Completing the square for a sextic single well

(a) A particle on the line has H = −d²/dx² + V with V = x⁶ + 2x² + x/4 (ħ²/2m = 1). E₀ is its lowest energy. Bound E₀ from below by factorizing H, and from above by a trial state.
(b) As in (a), with V = x⁶ + 2x² + x/2.
(c) As in (a), with V = x⁶ + 2x² + 2x.

Bounds are rounded outwards (lower ones down, upper ones up). Gaps, and the percentages by which bounds miss, come from the rounded numbers as printed.

(a) For real W(x), integrating ‖ψ′ + Wψ‖² by parts gives H = A†A + U, with A = d/dx + W and U = V + W′ − W². As A†A ≥ 0, E₀ ≥ inf U, and a number lies under U if the difference can be written with no negative term.

With W = ax, U = x⁶ + (2 − a²)x² + x/4 + a, and inf U is largest near a = 1.46. For W = 4x/3,
  W′ = 4/3 and W² = 16x²/9
  U = x⁶ + 2x²/9 + x/4 + 4/3
  U − 5/4 = x⁶ + 2x²/9 + x/4 + 1/12 = (3/16)(x + 2/3)² + x⁶ + 5x²/144 ≥ 0
so E₀ ≥ 5/4 = 1.25.

Upper bound. The mean energy of any trial state is at least E₀. Take ψ = φ = e^(−x²), so that ψ′/φ = −2x. Averaging over the normalized φ², x is Gaussian with mean 0 and variance 1/4, so ⟨x⟩ = 0, ⟨x²⟩ = 1/4 and ⟨x⁶⟩ = 15/64. Then
  kinetic = ⟨4x²⟩ = 1
  potential = ⟨x⁶ + 2x² + x/4⟩ = 15/64 + 1/2 = 47/64
and E₀ ≤ 1 + 47/64 = 111/64 < 1.735.

So 1.250 ≤ E₀ ≤ 1.735, a gap of 29% of the zero-point energy (1.70). Numerically (uncertified) E₀ ≈ 1.6933. On the same scale the lower bound misses it by 26%, and the upper by 2.5%. In the numerical state, ⟨A†A⟩ makes up 31% of E₀ − 5/4 and ⟨U − 5/4⟩ the other 69%.

(b) With W = ax, U = x⁶ + (2 − a²)x² + x/2 + a, and inf U is largest near a = 1.40. For W = 3x/2,
  W′ = 3/2 and W² = 9x²/4
  U = x⁶ − x²/4 + x/2 + 3/2
  U − 13/12 = x⁶ − x²/4 + x/2 + 5/12 = (x + 2/3)²[(x − 2/3)²(x² + 8/9) + 226/675] + (7/900)(x + 31/9)² ≥ 0
so E₀ ≥ 13/12 > 1.08.

Upper bound. Take ψ = φ = e^(−13x²/12), so that ψ′/φ = −13x/6. Averaging over the normalized φ², x is Gaussian with mean 0 and variance 3/13, so ⟨x⟩ = 0, ⟨x²⟩ = 3/13 and ⟨x⁶⟩ = 405/2197. Then
  kinetic = ⟨169x²/36⟩ = 13/12
  potential = ⟨x⁶ + 2x² + x/2⟩ = 405/2197 + 6/13 = 1419/2197
and E₀ ≤ 13/12 + 1419/2197 = 45589/26364 < 1.73.

So 1.08 ≤ E₀ ≤ 1.73, a gap of 38% of the zero-point energy (1.71). Numerically (uncertified) E₀ ≈ 1.682. On the same scale the lower bound misses it by 35%, and the upper by 2.8%. In the numerical state, ⟨A†A⟩ makes up 16% of E₀ − 13/12 and ⟨U − 13/12⟩ the other 84%.

(c) With W = ax, U = x⁶ + (2 − a²)x² + 2x + a, and inf U is largest near a = 1.08. For W = x,
  W′ = 1 and W² = x²
  U = x⁶ + x² + 2x + 1
  U − 5/27 = x⁶ + x² + 2x + 22/27 = (x + 2/3)²[(x − 2/3)²(x² + 8/9) + 71/54] + (5/18)(x + 4/9)² ≥ 0
so E₀ ≥ 5/27 > 0.185.

With W = bx + a, U = x⁶ + (2 − b²)x² + (2 − 2ab)x + b − a², and inf U is largest near a = 0.618 and b = 1.62. For W = 3x/2 + 2/3,
  W′ = 3/2 and W² = 9x²/4 + 2x + 4/9
  U = x⁶ − x²/4 + 19/18
  U − 1 = x⁶ − x²/4 + 1/18 = x²(x² − 1/4)² + (1/2)(x² − 1/3)² + x²/48 ≥ 0
so E₀ ≥ 1.

Upper bound. Take ψ = φ = e^(−6(x + 1/4)²/5), so that ψ′/φ = −12x/5 − 3/5. Averaging over the normalized φ², x is Gaussian with mean −1/4 and variance 5/24, so ⟨x⟩ = −1/4, ⟨x²⟩ = 13/48 and ⟨x⁶⟩ = 9959/36864. Then
  kinetic = ⟨144x²/25 + 72x/25 + 9/25⟩ = 39/25 − 18/25 + 9/25 = 6/5
  potential = ⟨x⁶ + 2x² + 2x⟩ = 9959/36864 + 13/24 − 1/2 = 11495/36864
and E₀ ≤ 6/5 + 11495/36864 < 1.512.

A more flexible state does better. Take ψ = (1 + 5x/12)φ with φ = e^(−(x + 1/2)²), so that ψ′/φ = −5x²/6 − 29x/12 − 7/12. Averaging over the normalized φ², x is Gaussian with mean −1/2 and variance 1/4, so ⟨x⟩ = −1/2, ⟨x²⟩ = 1/2, ⟨x³⟩ = −1/2, ⟨x⁴⟩ = 5/8, ⟨x⁶⟩ = 19/16, ⟨x⁷⟩ = −29/16 and ⟨x⁸⟩ = 191/64. Then
  norm = ⟨25x²/144 + 5x/6 + 1⟩ = 25/288 − 5/12 + 1 = 193/288
  kinetic = ⟨25x⁴/36 + 145x³/36 + 109x²/16 + 203x/72 + 49/144⟩ = 125/288 − 145/72 + 109/32 − 203/144 + 49/144 = 109/144
  potential = ⟨25x⁸/144 + 5x⁷/6 + x⁶ + 25x⁴/72 + 145x³/72 + 11x²/3 + 2x⟩ = 4775/9216 − 145/96 + 19/16 + 125/576 − 145/144 + 11/6 − 1 = 733/3072
and E₀ ≤ (109/144 + 733/3072)/(193/288) = 9175/6176 < 1.486.

So 1.000 ≤ E₀ ≤ 1.486, a gap of 25% of the zero-point energy (1.94). Numerically (uncertified) E₀ ≈ 1.4524. On the same scale the lower bounds 0.185 and 1.000 miss it by 65% and 23%, and the upper bounds 1.512 and 1.486 by 3.1% and 1.7%. In the numerical state, and for the last W, ⟨A†A⟩ makes up 49% of E₀ − 1 and ⟨U − 1⟩ the other 51%.